Is there a gap in a qutrit chain with the moves 01 ↔ 10, 02 ↔ 11 and 12 ↔ 21?

Each site of an infinite chain has the states |0⟩, |1⟩, |2⟩, and H = Σhᵢ, where hᵢ acts on 2 consecutive sites as P₁ + P₂ + P₃ + (1/2)P₄, with orthogonal projectors on
P₁: 2|01⟩ − 3|10⟩
P₂: 3|02⟩ + |11⟩
P₃: |12⟩ − |21⟩
P₄: the span of |20⟩, |22⟩
Bound Δ, the infimum of the positive spectrum over all finite defects and domain walls between zero-energy states.

All bounds are rounded outwards (lower ones down, upper ones up). The percentage width comes from the printed bounds, as does the percentage after “at least”, which is rounded down.

The moves conserve the count N(1) + 2N(2). Up to period 3, the repeating pattern on which no term acts is 0.

Upper bounds. H maps a finite defect in such patterns only to other shapes and positions of it, and any positive level among these is at least Δ (z is the Bloch phase per step, tried at ±1). A search of hundreds of defects for low levels gave this example:
- …000 1 000… only hops, in steps of 1. On it 13H = 13 − 6z − 6z⁻¹. At z = 1 this is 1/13.

On 3 sites, h₁+h₂ splits the strings on which it acts into connected classes:
001 010 100: [[4,−6,0], [−6,13,−6], [0,−6,9]]/13, eigenvalues 0, 7/13, 19/13
002 011 020 101 110: [[117,39,0,0,0], [39,53,0,−60,0], [0,0,182,0,39], [0,−60,0,130,−60], [0,0,39,−60,103]]/130, eigenvalues 0.00381, 0.506, 0.991, 1.36, …
012 021 102 111: [[105,−65,−60,0], [−65,182,0,39], [−60,0,207,39], [0,39,39,26]]/130, characteristic polynomial 2600x⁴ − 10400x³ + 12384x² − 3968x + 9, eigenvalues 0.00228, 0.509, 1.49, 2.00
022 112 121 202 211: [[14,3,0,0,0], [3,6,−5,0,0], [0,−5,10,0,−5], [0,0,0,14,3], [0,0,−5,3,6]]/10, characteristic polynomial (2x − 1)(2x − 3)(20x³ − 60x² + 45x − 1), eigenvalues 0.0229, 1/2, 1.30, 3/2, …
120 201 210: [[26,0,−13], [0,21,−12], [−13,−12,31]]/26, characteristic polynomial 104x³ − 312x² + 260x − 57, eigenvalues 0.347, 0.902, 1.75
122 212 221: [[2,−1,0], [−1,2,−1], [0,−1,2]]/2, characteristic polynomial (x − 1)(2x² − 4x + 1), eigenvalues (2 − √2)/2, 1, (2 + √2)/2
200: 1/2
220 (and 1 more with this spectrum): 1

Lower bounds. Let εₘ be the least nonzero level of m consecutive terms with open ends. Terms more than 1 apart commute, so their products are ≥ 0, and ‖h‖ ≤ 1. Squaring the block and adding its translates, as Knabe did, then gives Δ ≥ (mεₘ − 1)/(m − 1), which no length below makes positive. More flexibly, a semidefinite program makes Σᵢⱼhᵢhⱼ/(m − |i − j|) − γΣhᵢ/m + Y⊗1 − 1⊗Y ≥ 0 on the block, where Y acts on the excited states of m − 1 terms, within each class of strings that they connect. Over all translates Y cancels and only distant products are missing, so H² ≥ γH and Δ ≥ γ.
m | largest matrix | εₘ ≥ | in the class of | unknowns in Y | γ | seconds
2 | 5 | 0.00228 | 012 | 5 | fails (≈ −0.57) | 0.03
3 | 12 | 0.00386 | 0002 | 58 | 0.0440 | 0.1
4 | 30 | 0.00372 | 00002 | 376 | 0.0769230 | 0.2
5 | 76 | 0.00363 | 000002 | – | not run | 0.06
6 | 196 | 0.00359 | 0000002 | – | not run | 0.2

What mattered at m = 4. Each version of that inequality is limited by a worst block state (uncertified), whose products at distance 0, 1, … add up to about the best γ, in units of its energy. With Y = 0 it has 3, 23, 50, 24% of its energy on successive terms, whereas Y forces equal shares.
version | % of its energy in the leading parts of h | products by distance | γ
Y = 0 | P₄: 36, P₂: 35, P₁: 21, P₃: 8 | 0.819, −1.115, 0.065, 0.002 | none
no products beyond distance 1 | P₄: 40, P₂: 34, P₁: 18, P₃: 8 | 0.801, −0.848 | none
full | P₁: 100 | 1.0000, −0.9231, ≈0, ≈0 | 0.0769230

So 0.0769230 ≤ Δ ≤ 1/13, a width of under 0.001% of the upper bound. The level ε₆ ≤ 0.00360, with ≈0, <1, 2, 7, 38, 53% of its energy on successive terms, lies at least 95% below Δ: the ends put it inside the bulk gap.